Classical Heisenberg spins on the simple cubic lattice, with J₁, J₂, J₃ and J₅

The infinite simple cubic lattice consists of the integer points (x, y, z), with metric R² = x² + y² + z². Each site has a classical unit vector S in three dimensions, and H = Σ J Sᵢ·Sⱼ, counting each pair once, with couplings labelled by symmetry class.

class | R² | example | pairs per site
1 | 1 | (0,0,0) to (1,0,0) | 3
2 | 2 | (0,0,0) to (1,1,0) | 6
3 | 3 | (0,0,0) to (1,1,1) | 4
5 | 5 | (0,0,0) to (2,1,0) | 12

Bound the ground-state energy per site, E₀, for (J₁, J₂, J₃, J₅) = (−12, 7, 4, −4), (6, 3, −4, −1), (−6, 2, −1, 1) and (8, 4, −2, −3).

Decimal bounds are rounded outwards (lower ones down, upper ones up). Gaps come from the printed bounds.

The Luttinger–Tisza method relaxes |S| = 1 on every site to ⟨|S|²⟩ = 1 on average. The energy is then a quadratic form in Fourier modes, so E₀ ≥ min λ(k), where λ is Λ = ½ Σ J e^(ik·r), summed over the separations r. Here k·r = ux + vy + wz.
Λ = J₁(cos u + cos v + cos w) + 2J₂(cos u cos v + cos u cos w + cos v cos w) + 4J₃ cos u cos v cos w + 2J₅(cos 2u cos v + cos 2u cos w + cos u cos 2v + cos u cos 2w + cos 2v cos w + cos v cos 2w)

Symmetric points of the zone give:
k₁ = (0°, 0°, 0°): 3J₁ + 6J₂ + 4J₃ + 12J₅
k₂ = (180°, 0°, 0°): J₁ − 2J₂ − 4J₃ + 4J₅
k₃ = (180°, 180°, 0°): 4J₃ − J₁ − 2J₂ − 4J₅
k₄ = (180°, 180°, 180°): 6J₂ − 3J₁ − 4J₃ − 12J₅

For (−12, 7, 4, −4), in terms of each class's mean C = ⟨Sᵢ·Sⱼ⟩, the energy per site is E = −36C₁ + 42C₂ + 16C₃ − 48C₅ ≥ −142. A squared sum of the spins a, b, c, … of a cluster is never negative, and averaging it over the cluster's symmetry images constrains these means. Brackets give the classes of its pairs. Elaborate squares can do better than simple ones, but are listed only where they match the best bound from λ.
On the 4-site cluster a (−1,−1,0), b (0,0,0), c (1,0,0), d (0,1,0) [bc, bd in class 1; ab, cd in 2; ac, ad in 5], ⟨|a + b − c − d|²⟩ = 4 − 4C₁ + 4C₂ − 4C₅, so L₁ = 1 − C₁ + C₂ − C₅ ≥ 0.
On the rectangle a (0,−1,0), b (−1,0,0), c (1,0,1), d (0,1,1) [ab, cd in 2; ac, bd in 3; ad, bc in 5], ⟨|a − b + c − d|²⟩ = 4 − 4C₂ + 4C₃ − 4C₅, so L₂ = 1 − C₂ + C₃ − C₅ ≥ 0.
On the regular tetrahedron a (0,0,0), b (1,1,0), c (1,0,1), d (0,1,1) [all pairs in class 2], ⟨|a + b + c + d|²⟩ = 4 + 12C₂, so L₃ = 1 + 3C₂ ≥ 0. So E + 58 = 36L₁ + 12L₂ + 6L₃ + 4(1 + C₃) ≥ 0.
In floating point, λ = −26, −58, 30, 110 at the symmetric points. The least found is −58, at k₂.
Collinear spins at azimuth k·r on the site at r, with k = (180°, 0°, 0°), all at polar angle 90° (as whenever none is given), have C = (1/3, −1/3, −1, 1/3) and E = −58. So E₀ = −58. Relative to the size of the upper bound, the gaps were 145% (bonds) and 0 (squares). The lower bound used only ⟨|S|²⟩ = 1, so it holds for every mode. The uniform mode has eigenvalue −26, so at magnetization M, E ≥ −58 + 32M², and a field h ≥ 64, which adds −hM, saturates the spins.

For (6, 3, −4, −1), E = 18C₁ + 18C₂ − 16C₃ − 12C₅ ≥ −64.
On the sites of L₂, ⟨|c + d − a − b|²⟩ = 4 + 4C₂ − 4C₃ − 4C₅, so L₄ = 1 + C₂ − C₃ − C₅ ≥ 0.
On the rectangle a (0,0,0), b (1,1,0), c (0,0,1), d (1,1,1) [ac, bd in 1; ab, cd in 2; ad, bc in 3], ⟨|b + d − a − c|²⟩ = 4 + 4C₁ − 4C₂ − 4C₃, so L₅ = 1 + C₁ − C₂ − C₃ ≥ 0.
On the square a (0,0,0), b (1,0,0), c (0,1,0), d (1,1,0) [ab, ac, bd, cd in 1; ad, bc in 2], ⟨|a + b + c + d|²⟩ = 4 + 8C₁ + 4C₂, so L₆ = 1 + 2C₁ + C₂ ≥ 0. So E + 24 = 12L₄ + 2L₅ + 8L₆ + 2(1 − C₃) ≥ 0.
Here λ = 8, 12, −24, 28 at the symmetric points. The least found is −24, at k₃.
Collinear spins with k = (180°, 180°, 0°) have C = (−1/3, −1/3, 1, −1/3) and E = −24. So E₀ = −24. The gaps were 167% (bonds) and 0 (squares).

For (−6, 2, −1, 1), E = −18C₁ + 12C₂ − 4C₃ + 12C₅ ≥ −46.
On a (0,−1,0), b (0,0,0), c (2,0,0), d (0,1,0), e (0,0,1), f (1,0,1) [ab, bd, be, ef in 1; ae, bf, cf, de in 2; af, df in 3; ad, bc in a further class 4, with R² = 4; ac, cd, ce in 5], ⟨|a − b + c + d + e − f|²⟩ = 6 − 8C₁ + 4C₂ − 4C₃ + 6C₅, so L₇ = 3 − 4C₁ + 2C₂ − 2C₃ + 3C₅ ≥ 0.
On a (0,0,0), b (1,0,0), c (0,1,0), d (1,1,0), e (0,0,1), f (1,0,1) [ab, ac, ae, bd, bf, cd, ef in 1; ad, af, bc, be, ce, df in 2; cf, de in 3], ⟨|a − b − c + d − e + f|²⟩ = 6 − 14C₁ + 12C₂ − 4C₃, so L₈ = 3 − 7C₁ + 6C₂ − 2C₃ ≥ 0.
On a (−1,0,0), b (0,0,0), c (1,0,0), d (0,2,0), e (0,0,1) [ab, bc, be in 1; ae, ce in 2; ac, bd in 4; ad, cd, de in 5], L₉ = ⟨|a − b + c + d + e|²⟩ = 5 − 6C₁ + 4C₂ + 6C₅ ≥ 0. So E + 38/3 = (4/3)L₇ + (2/3)L₈ + (4/3)L₉ ≥ 0.
Here λ = 2, −2, −6, 22 at the symmetric points. A numerical search suggests the line k = (q, q, 0). Along it, with t = cos q, λ = 8t³ + 8t² − 4t − 10, which is least at t = 0.1937. The least found is −10.4165, at k = (78.8°, 78.8°, 0°). A grid of N steps along each reciprocal period misses at most B(2π/N)²/8, where B sums bounds on Λ's second derivatives in those phases. With B = 114, the grids N = 8, 64, 8192 (refined only where needed, in interval arithmetic) have the least λ = −10, −10.4165, −10.4165, and so prove E₀ ≥ −18.8, −10.56, −10.4166, in 0.5 s.
Coplanar spins with k = (78.8°, 78.8°, 0°) have C = (0.46282, 0.14207, 0.03773, −0.30330) and E ≤ −10.4164. So −10.4166 ≤ E₀ ≤ −10.4164. The gaps were 342% (bonds), 22% (squares) and 0.0019% (Luttinger–Tisza, all from the grid and rounding).

For (8, 4, −2, −3), E = 24C₁ + 24C₂ − 8C₃ − 36C₅ ≥ −92.
On a (0,0,−1), b (0,−1,0), c (−1,0,0), d (0,0,0), e (1,1,0), f (1,0,1) [ad, bd, cd in 1; ab, ac, bc, de, df, ef in 2; ae, bf in 3; af, be, ce, cf in 5], ⟨|a + b + c + d − e − f|²⟩ = 6 + 6C₁ + 4C₂ − 4C₃ − 8C₅, so L₁₀ = 3 + 3C₁ + 2C₂ − 2C₃ − 4C₅ ≥ 0.
On the sites of L₉, L₁₁ = ⟨|a + b + c − d + e|²⟩ = 5 + 6C₁ + 4C₂ − 6C₅ ≥ 0.
On a (0,0,−1), b (0,−1,0), c (−1,0,0), d (1,1,0), e (1,0,1), f (0,1,1) [ab, ac, bc, de, df, ef in 2; ad, be, cf in 3; ae, af, bd, bf, cd, ce in 5], ⟨|a + b + c − d − e − f|²⟩ = 6 + 12C₂ − 6C₃ − 12C₅, so L₁₂ = 1 + 2C₂ − C₃ − 2C₅ ≥ 0.
On a (0,0,0), b (1,0,0), c (2,1,0), d (2,0,1), e (0,1,1) [ab in 1; ae, bc, bd, cd in 2; be in 3; ac, ad, ce, de in 5], L₁₃ = ⟨|a + b − c − d + e|²⟩ = 5 + 2C₁ + 2C₃ − 8C₅ ≥ 0. So E + 313/12 = (13/6)L₁₀ + (17/6)L₁₁ + (25/6)L₁₂ + (1/4)L₁₃ ≥ 0.
Here λ = 4, −4, −12, 44 at the symmetric points. A numerical search suggests the line k = (180°, q, q). Along it, with t = cos q, λ = −24t³ + 40t² − 20, which is least at t = 0. The least found is −20, at k = (180°, 90°, 90°). With B = 276, the grids N = 8, 64, 8192 each have the least λ = −20, and so prove E₀ ≥ −41.3, −20.34, −20.0001, in 0.3 s.
Coplanar spins with k = (180°, 90°, 90°) have C = (−1/3, 0, 0, 1/3) and E = −20. So −20.0001 ≤ E₀ ≤ −20. The gaps were 360% (bonds), 30% (squares) and 0.00050% (Luttinger–Tisza, all from the grid and rounding).